Ground-state conditions on ⟨X⟩ for the transverse-field Ising ferromagnet on the pendant-spin pyrochlore lattice, J = (−1, −1), h = 3

Spins 1/2 with Pauli matrices X, Y, Z sit on the infinite pyrochlore lattice with one extra site hanging from every site. Its 3D cell has eight sites (A1 to A4, B1 to B4), and A2(0,−1,0) is A2 shifted by (0,−1,0) cells. Each cell's 16 bonds form two symmetry classes:
class 1, J₁ = −1: A1–A2, A1–A2(0,−1,0), A1–A3, A1–A3(−1,0,0), A1–A4, A1–A4(0,0,1), A2–A3, A2–A3(−1,1,0), A2–A4, A2–A4(0,1,1), A3–A4, A3–A4(1,0,1) (making a connected net)
class 2, J₂ = −1: A1–B3, A2–B2, A3–B4, A4–B1 (to the pendant sites, making dimers)
H = Σ J ZᵢZⱼ − h Σ Xᵢ counts each bond once, with h = 3. Bound x(A), the mean of ⟨X⟩ over the A sites, from both sides, for every periodic state that has the least energy per site, e.

Bounds and ranges are rounded outwards (lower ends down, upper ends up). Widths and percentages come from the printed numbers.

Let z₁, z₂ be the means of ⟨ZZ⟩ over each class and x(A), x(B) those of ⟨X⟩ over each letter's sites. Then e = −1.5 z₁ − 0.5 z₂ − 1.5 x(A) − 1.5 x(B). A ground state is stationary, ⟨[H, O]⟩ = 0 for any local O. It is also stable, ⟨P†[H, P]⟩ ≥ 0, as no local operator P can lower its energy (Bratteli–Kishimoto–Robinson). Both conditions are linear in the state, so they survive averaging over symmetries.

Call A1 site 0 and its neighbours A2, A3, A4, A2(0,−1,0), A3(−1,0,0), A4(0,0,1), B3 sites 1 to 7. Then
  [H, Z₀]/2i = 3Y₀
  [H, Y₀]/2i = −3Z₀ + X₀Z₁ + X₀Z₂ + X₀Z₃ + X₀Z₄ + X₀Z₅ + X₀Z₆ + X₀Z₇
For P = aZ₀ + ibY₀, stability reads a²(3x(A)) + 2ab(3) + b²(3x(A) + 6z₁ + z₂) ≥ 0 for all real a and b. So x(A) > 0 and, since |⟨ZZ⟩| ≤ 1, the determinant gives 3x(A)² + 7x(A) ≥ 3. That alone proves x(A) ≥ 0.369.
Stationarity of Y₀Z₁, with equivalent strings merged, is
  x(A) + 3⟨Y₀Y₁⟩ − 3z₁ + 2⟨X₀Z₁Z₂⟩ + ⟨X₀Z₁Z₄⟩ + 2⟨X₀Z₁Z₅⟩ + ⟨X₀Z₁Z₇⟩ = 0.

Any state bounds e from above. These repeat a unit along the given cell vectors, perhaps with commuting or disjoint gates on top, so that interval arithmetic can evaluate them on the infinite lattice.
optimized unit | repeated by | e ≤
eight unentangled spins | (1,0,0) (0,1,0) (0,0,1) | −3.4372
eight spins with 16 commuting gates exp(−iθSᶻSᶻ), one a bond, in local axes | (1,0,0) (0,1,0) (0,0,1) | −3.4472
one 16-site cluster | (1,0,0) (0,1,2) (0,1,0) | −3.4455
one 16-site and one 8-site cluster joined by three 4-site gates | (1,0,0) (1,−2,1) (0,1,1) | −3.4477

The matrix ⟨P†Q⟩ over any list of operators is positive semidefinite in every state. A ground state averaged over symmetries keeps its energy, so entries can be equated under translations and 48 point operations, and many vanish or coincide by spin symmetries and time reversal. Optimizing over the remaining entries, or moments, is a semidefinite program, whose dual certificate is verified in interval arithmetic. Lists are centred on A1 and B1, with 1 included, and reach is the sum of an operator's sites' distances from the centre, in bonds. This positivity uses X, Y, Z to reach 2 (96+24); H's own bond strings to reach 5 (127+37); other Pauli strings on bonds to reach 2 (104+8). Stability uses X, Y, Z to reach 2 (96+24); bond strings to reach 1 (63+9). The equations come from those short products O of two listed operators whose commutator needs no new moment. Each row minimizes and maximizes x(A), and also e where no trial energy is assumed.
row | constraints | moments | equations | x(A) | width, of the possible 2 | e | seconds for x(A)
1 | positivity, and e at most the unentangled state's | 711 | 0 | 0.396 to 0.627 | 12% | ≥ −3.4553 | 2
2 | positivity, and e at most the best trial state's | 711 | 0 | 0.436 to 0.586 | 7.5% | ≥ −3.4553 | 2
3 | positivity and stationarity, with no trial state | 711 | 12 | −0.946 to 0.904 | 93% | −3.4548 to 3.1390 | 2
4 | row 3, and stability for P on one site | 711 | 12 | 0.473 to 0.891 | 21% | −3.4548 to −3.0180 | 3
5 | row 3, and stability for sums of one-site operators | 824 | 40 | 0.483 to 0.870 | 19% | −3.4546 to −3.1234 | 4
6 | row 5, with bond strings in those sums | 1344 | 129 | 0.493 to 0.861 | 18% | −3.4528 to −3.1804 | 10
7 | row 6 without stationarity | 1344 | 0 | 0.492 to 0.870 | 19% | −3.4541 to −3.1696 | 7
8 | row 6, and e at most the best trial state's | 1344 | 129 | 0.493 to 0.524 | 1.6% | ≥ −3.4528 | 9
9 | row 8 with longer lists | 3202 | 253 | 0.494 to 0.507 | 0.65% | ≥ −3.4497 | 88

Row 9 takes X, Y, Z to reach 3 (294+96); other Pauli strings on bonds to reach 3 (296+56) for positivity and bond strings to reach 2 (117+9) for stability. The trial energy alone (row 2) leaves a window of 0.15, stability and stationarity alone (row 6) leave 0.368, and together (row 8) they leave 0.031. With no wavefunction at all, the conditions prove e ≤ −3.1804, which is weaker than even the unentangled state.

The rows' certificates aren't printed. Row 9 gives the best lower bound on e, and a trial state the best upper one. So −3.4497 ≤ e ≤ −3.4477. Quantum Monte Carlo on 1728 sites at temperature 1/10 gives an uncertified −3.4487 ± 0.0006.
The result is 0.494 ≤ x(A) ≤ 0.507, from row 9. The unentangled state has 0.475, which is ruled out, and the best trial state has 0.495. Row 8 also bounds other symmetry-averaged means:
mean | proved range
z₁ | 0.726 to 0.758
z₂ | 0.257 to 0.266
x(B) | 0.959 to 0.963
ZZ on A1–B1 (2 steps apart) | 0.227 to 0.240
ZZ on A1–A2(−1,0,0) (2 steps apart) | 0.711 to 0.752
ZZ on A1–A1(1,−1,0) (3 steps apart) | 0.705 to 0.758

At other fields, row 6 needs no trial state to give:
h | x(A) | e | width of e's range, relative to its lower end
1 | 0.150 to 0.667 | −2.2450 to −1.2773 | 43%
2 | 0.318 to 0.778 | −2.7776 to −2.2253 | 20%
4 | 0.677 to 0.917 | −4.2410 to −4.1436 | 2.3%
5 | 0.860 to 0.949 | −5.1339 to −5.1156 | 0.36%
7 | 0.974 to 0.977 | −7.0817 to −7.0806 | 0.016%